Quantum Max Cut on a polyhedron of 11 triangles and 3 pentagons, with weights

On 12 qubits, hᵢⱼ = (1 − SWAPᵢⱼ)/2 projects on a singlet. Bound the top eigenvalue λ of Σ w hᵢⱼ over the 24 edges:
w = 3 on 4–5, 4–10, 4–11, 5–6, 6–7, 6–8, 8–9, 9–10, 9–12
w = 2 on 1–2, 1–3, 2–3, 5–7, 5–11, 7–8, 7–11, 7–12, 8–12, 10–11, 10–12, 11–12
w = 1 on 1–9, 2–6, 3–4

Bounds are rounded outwards (lower ones down, upper ones up). Percentages come from the printed bounds, and the share of λ that the matching achieves is rounded down.

Any state's score bounds λ from below. A maximum cut, {1,4,6,9,11,12} | {2,3,5,7,8,10}, misses 1–9, 2–3, 4–11, 5–7, 7–8, 9–12, 11–12, and scores 39/2 as a product state. Singlets on the matching 1–2, 4–11, 5–7, 6–8, 9–12 leave 1/4 on the other edges, and score 13 + 41/4 = 23.25.

From above, a star of d edges has Σh ≤ (d+1)/2, so the positive parts of 2⟨h⟩ − 1 form a fractional matching. Its dual, yᵢ + yⱼ ≥ w with y = 2 on {4,6,9} and 1 on {1,2,3,5,7,8,10,11,12}, gives λ ≤ (54 + 15)/2 = 34.5.

Squares of Hermitian operators are nonnegative, and expand by h² = h and {hᵢⱼ, hᵢₖ} = (hᵢⱼ + hᵢₖ − hⱼₖ)/2. Images are under the 6 symmetries generated by (2 3)(4 6)(7 11)(8 10) and (1 3)(4 9)(5 8)(11 12).
  (10 − 4(h₄,₅ + h₅,₆) − 5(h₅,₇ + h₅,₁₁))² = 100 − 36(h₄,₅ + h₅,₆) − 42.5(h₅,₇ + h₅,₁₁) − 8h₄,₆ − 10(h₄,₇ + h₄,₁₁ + h₆,₇ + h₆,₁₁) − 12.5h₇,₁₁, weight 6, 3 images
  (10 − 3h₁,₉ − 5(h₈,₉ + h₉,₁₀) − 4h₉,₁₂)² = 100 − 30h₁,₉ − 45(h₈,₉ + h₉,₁₀) − 38h₉,₁₂ − 7.5(h₁,₈ + h₁,₁₀) − 6h₁,₁₂ − 12.5h₈,₁₀ − 10(h₈,₁₂ + h₁₀,₁₂), weight 8, 3 images
  (3 − 2(h₁,₂ + h₁,₃ + h₂,₃))² = 9 − 6(h₁,₂ + h₁,₃ + h₂,₃), weight 81
  (3 − 2(h₄,₅ + h₄,₁₁ + h₅,₁₁))² = 9 − 6(h₄,₅ + h₄,₁₁ + h₅,₁₁), weight 25, 6 images
  (3 − 2(h₇,₁₁ + h₇,₁₂ + h₁₁,₁₂))² = 9 − 6(h₇,₁₁ + h₇,₁₂ + h₁₁,₁₂), weight 68
The weighted sum is ≥ 0, with constant 3×6×100 + 3×8×100 + 81×9 + 6×25×9 + 68×9 = 6891. Dropping non-edges, each coefficient of −h should reach 242w:
  1–2, 1–3, 2–3: 81×6 = 486
  1–9, 2–6, 3–4: 8×30 = 240, short by 2 each
  4–5, 4–10, 5–6, 6–8, 8–9, 9–10: 6×36 + 8×45 + 25×6 = 726
  4–11, 6–7, 9–12: 2×6×10 + 8×38 + 2×25×6 = 724, short by 2 each
  5–7, 5–11, 7–8, 8–12, 10–11, 10–12: 6×42.5 + 8×10 + 25×6 = 485
  7–11, 7–12, 11–12: 6×12.5 + 68×6 = 483, short by 1 each
Since h ≤ 1, λ ≤ (6891 + 15)/242 < 28.5372.

Diagonalization certifies 26.0847 ≤ λ ≤ 26.0848. Measured from the lower end, the stars are 32% off and these squares 9.4%. At level k of a hierarchy, a semidefinite program finds the best sum of squares of degree-k polynomials in Paulis or swaps:
  Pauli level 1 (16 moments): λ ≤ 34.6934, 33% off
  swap level 1 (286 moments): λ ≤ 27.2587, 4.5% off
  Pauli level 2 (286 moments, 0.2 s): λ ≤ 26.8397, 2.9% off
  swap level 1 plus products of two edges (1759 moments, 7 s): λ ≤ 26.0982, 0.052% off

Uncertified ⟨h⟩ at swap level 1 (in brackets, the top eigenstate), for one edge of each symmetry class: 0.50 (0.50) on 1–2, 0.49 (0.44) on 1–9, 0.63 (0.65) on 4–5, 0.42 (0.31) on 4–11, 0.40 (0.37) on 5–7, 0.50 (0.46) on 7–11. The relaxation puts 12.256 on the 36 pairs within {4…12}, where a total spin ≥ 1/2 allows (9 − 1)(9 + 3)/8 = 12. That constraint alone gives 26.9820, closing 24% of the gap.

Total spin 6 scores 0. For each lower total spin S, the top eigenvalue, and its bound from swap level 1 with ⟨hS²⟩ = S(S+1)⟨h⟩ imposed:
  S = 5, irrep [11,1], dimension 12 − 1 = 11: x/2 ≈ 8.051, where x³ − 28x² + 205x − 216 = 0; bound 8.343
  S = 4, irrep [10,2], dimension 66 − 12 = 54: 14.947; bound 15.618
  S = 3, irrep [9,3], dimension 220 − 66 = 154: 20.220; bound 20.930
  S = 2, irrep [8,4], dimension 495 − 220 = 275: 23.280; bound 24.585
  S = 1, irrep [7,5], dimension 792 − 495 = 297: 25.828; bound 26.817
  S = 0, irrep [6,6], dimension 924 − 792 = 132: 26.085; bound 26.908
Only S = 0 and 1 have bounds reaching λ.

By the printed squares alone, the matching achieves 23.25/28.5372 ≥ 81.4% of λ.